Five strictly correlated electrons in a super-Gaussian dot

In the continuous plane, five electrons have a density ρ ∝ exp(−r³). Pairs at distance d repel with w = 1/d. V is the least mean repulsion of any plan, a joint distribution of the 5 positions with density ρ.

Bounds on V are rounded outwards (lower ones down, upper ones up), and percentages come from the printed numbers unless stated otherwise.

A first bound uses only ∫r²ρ ≈ 5·0.659 ≈ 3.30. As Σ_{i<j} d² = 5Σ|r_i|² − |Σr_i|², the mean d² of the 10 pairs is at most (1/2)·3.30 = 1.65, and since w is falling and convex in d², V is at least 10 times w at that d²: V ≥ 7.78.

Upper bounds. The mean number N(r) within r is 1, 2, … at r = 0.432, 0.631, 0.815, 1.03. Cut ρ into 2000 thin annuli of equal weight, deal them into 400 equally likely configurations, optimize each one's angles and rotate it at random. Placing electrons at N(r) = t, 1 + t, 2 + t, … for 0 < t < 1 gives V ≤ 9.2423, the zigzag t, 2 − t, 2 + t, 4 − t, 4 + t gives 9.1504, and annealing the deal gives 9.1311 (4 s).

Lower bounds. Suppose w ≥ g = u(r) + u(r′) + Σ_{l≤L} K_l(r, r′) cos lθ at all radii and mutual angles θ, where each kernel K_l is positive semidefinite. Summed over all pairs and self-pairs, its term is a sum of squared multipole moments, which average at least those of ρ (zero for l > 0). So V ≥ 4∫ρu + ½∬ρρK₀ − ½Σ∫ρK_l(r, r). A semidefinite program finds g in 18 radial splines, and interval arithmetic checks it everywhere, lowering it slightly where needed. Gaps to the best plan are relative to its repulsion:
L | unknowns | V ≥ | gap | time | g at r = r′ = 0.72
0 | 171 | 7.3665 | 19% | 5 s | 0.694
1 | 342 | 8.8585 | 3.0% | 6 s | 0.965 + 0.347 cos θ
2 | 513 | 9.1101 | 0.23% | 8 s | 1.095 + 0.514 cos θ + 0.113 cos 2θ
3 | 684 | 9.1204 | 0.12% | 9 s | 1.135 + 0.571 cos θ + 0.153 cos 2θ + 0.023 cos 3θ
4 | 855 | 9.1206 | 0.11% | 10 s | 1.136 + 0.574 cos θ + 0.155 cos 2θ + 0.023 cos 3θ
Terms of g under 0.0005 in size are left out.

So 9.1206 ≤ V ≤ 9.1311. What follows is uncertified. In the best plan, multipole fluctuations account for 6% of the unrounded gap (l = 0), 32% (l = 1), 3% (l = 2), 15% (l = 3) and 4% (l = 4). The rest is any other l, w − g on the plan's pairs, and discretization.

The bound's derivative approximates the Kantorovich potential v = δV/δρ; a trap −v would balance the repulsion. The last three columns are averages over the best plan, for an electron at r and for the count within r:
r | N(r) | ρ | v − v(1.4) | r² × outward force | distance to nearest neighbour | count's variance
0.19 | 0.20 | 1.8 | 2.91 | 0.04 | 0.82 | 0.16
0.33 | 0.59 | 1.7 | 2.68 | 0.22 | 0.81 | 0.24
0.45 | 1.08 | 1.6 | 2.39 | 0.58 | 0.78 | 0.08
0.55 | 1.57 | 1.5 | 2.11 | 0.91 | 0.79 | 0.30
0.64 | 2.05 | 1.4 | 1.85 | 1.22 | 0.81 | 0.47
0.72 | 2.49 | 1.2 | 1.61 | 1.51 | 0.84 | 0.40
0.81 | 2.97 | 1.0 | 1.35 | 1.84 | 0.86 | 0.10
0.9 | 3.43 | 0.85 | 1.10 | 2.17 | 0.88 | 0.28
1 | 3.88 | 0.65 | 0.836 | 2.51 | 0.92 | 0.32
1.2 | 4.52 | 0.31 | 0.378 | 3.02 | 1.0 | 0.25
1.4 | 4.85 | 0.11 | 0 | 3.36 | 1.1 | 0.13

How closely the rounded series for g follow w at r = r′ = 0.72:
θ | w | L = 1 | L = 2 | L = 4
15° | 5.320 | 1.300 | 1.689 | 1.841
30° | 2.683 | 1.266 | 1.597 | 1.711
45° | 1.815 | 1.210 | 1.458 | 1.526
60° | 1.389 | 1.139 | 1.296 | 1.323
75° | 1.141 | 1.055 | 1.130 | 1.134
90° | 0.982 | 0.965 | 0.982 | 0.981
105° | 0.875 | 0.875 | 0.864 | 0.869
120° | 0.802 | 0.792 | 0.782 | 0.795
150° | 0.719 | 0.664 | 0.706 | 0.716
180° | 0.694 | 0.618 | 0.694 | 0.694

Each program's dual is a relaxed pair distribution. In any plan 5 + 2⟨Σ_{i<j} cos lθ⟩ is a mean square, but these distributions need to keep it nonnegative only for l ≤ L:
l | L = 1 | L = 2 | L = 4 | plan
1 | 0.2 | 0.3 | 0.5 | 0.5
2 | −11 | 0.4 | 0.6 | 0.5
3 | 16 | −5 | 0.5 | 0.9
4 | 13 | 19 | 13 | 12
5 | −7 | 1.5 | 2.6 | 6
6 | 4 | 6 | 7 | 3

Some of the plan's configurations, as radii and angles from the outermost, with their repulsion before rounding:
1.0 at 0°, 0.84 at 94°, 0.82 at 267°, 0.69 at 181°, 0.14 at 4°: repulsion 9.26
1.0 at 0°, 1.0 at 108°, 0.65 at 278°, 0.64 at 191°, 0.23 at 52°: repulsion 9.25
1.2 at 0°, 0.95 at 113°, 0.68 at 280°, 0.53 at 192°, 0.30 at 38°: repulsion 9.13
1.2 at 0°, 1.1 at 123°, 0.59 at 286°, 0.52 at 197°, 0.36 at 55°: repulsion 9.16
1.7 at 0°, 0.85 at 116°, 0.66 at 285°, 0.45 at 196°, 0.41 at 31°: repulsion 8.68